Three different atoms in a one-dimensional trap

Atoms A, B and C of masses 6, 1 and 2 move on a continuous line, each in a harmonic trap with ħ = ω = 1. Pairs repel by gδ(x − x′), with g(AB) = 10, g(AC) = 5 and g(BC) = 2. E is the third level of odd parity of the internal motion, without the centre of mass's ½.

Bounds are rounded outwards (lower ones down, upper ones up). Gaps come from the printed numbers.

In mass-scaled coordinates this is a plane oscillator, where a pair of reduced mass μ makes a δ line of strength γ = g√μ: 10√(6/7) = 9.2582 for AB, 5√(3/2) = 6.1237 for AC and 2√(2/3) = 1.6330 for BC. Each ordering fills a wedge of angle φ, with cos²φ = (6/7) × (3/2)/6² = 1/28 (79.11°) for BAC, cos²φ = (6/7) × (2/3)/1² = 4/7 (40.89°) for ABC and cos²φ = (3/2) × (2/3)/2² = 1/4 (60.00°) for ACB. Free levels are 2, 2, 4, 4, 4, 4, 6, 6, …, and hard cores on all three pairs give 3 + 180°/79.11° in BAC, so 4 ≤ E ≤ 5.276.

Weinstein weakens each line by letting it act on only n Hermite modes. With G their free resolvent, each negative eigenvalue of 1/γ + G(ε) is a level lifted above ε. One mode for each line lifts this level by less than 0.01.

Rayleigh–Ritz with polynomials in each wedge's polar coordinates gives upper bounds. Gaps are relative to the shift from 4, about 0.685.
n | trial functions | lower | upper | gap | time
1 | hard cores | 4.00 | 5.28 | 187% | 0.13 s
2 | 18 | 4.68 | 5.00 | 47% | 0.15 s
4 | 60 | 4.68456 | 4.68472 | 0.023% | 0.17 s
8 | 126 | 4.6846100 | 4.6846170 | 0.0010% | 0.25 s
16 | 270 | 4.6846156 | 4.6846168 | 0.00018% | 0.49 s
32 | 432 | 4.68461649 | 4.68461671 | 3.2×10⁻⁵% | 1.2 s
So 4.68461649 ≤ E ≤ 4.68461671. Eight modes give 4.000 without AB (whose trial ⟨V⟩ is 0.108), 4.141 without AC (whose trial ⟨V⟩ is 0.027) and 4.425 without BC (whose trial ⟨V⟩ is 0.214).

The same methods enclose the other low levels of this symmetry.
level | free | bounds (lower at n = 8) | all cores hard
lowest | 2 | [3.086447, 3.086475] | 1 + 180°/79.11° ≈ 3.275 in BAC
second | 2 | [3.358028, 3.358093] | 1 + 180°/60.00° ≈ 4.000 in ACB
fourth | 4 | [5.04175, 5.04187] | 1 + 180°/40.89° ≈ 5.402 in ABC
fifth | 4 | [5.28778, 5.28800] | 1 + 360°/79.11° ≈ 5.551 in BAC
sixth | 4 | [5.326898, 5.326950] | 3 + 180°/60.00° ≈ 6.000 in ACB

Scaling all couplings:
g(AB), g(AC), g(BC) | lower at n = 16 | upper
1, 0.5, 0.2 | 4.1188491 | 4.1188492
5, 2.5, 1 | 4.4575106 | 4.4575113
20, 10, 4 | 4.9280379 | 4.9280390
100, 50, 20 | 5.252946 | 5.252974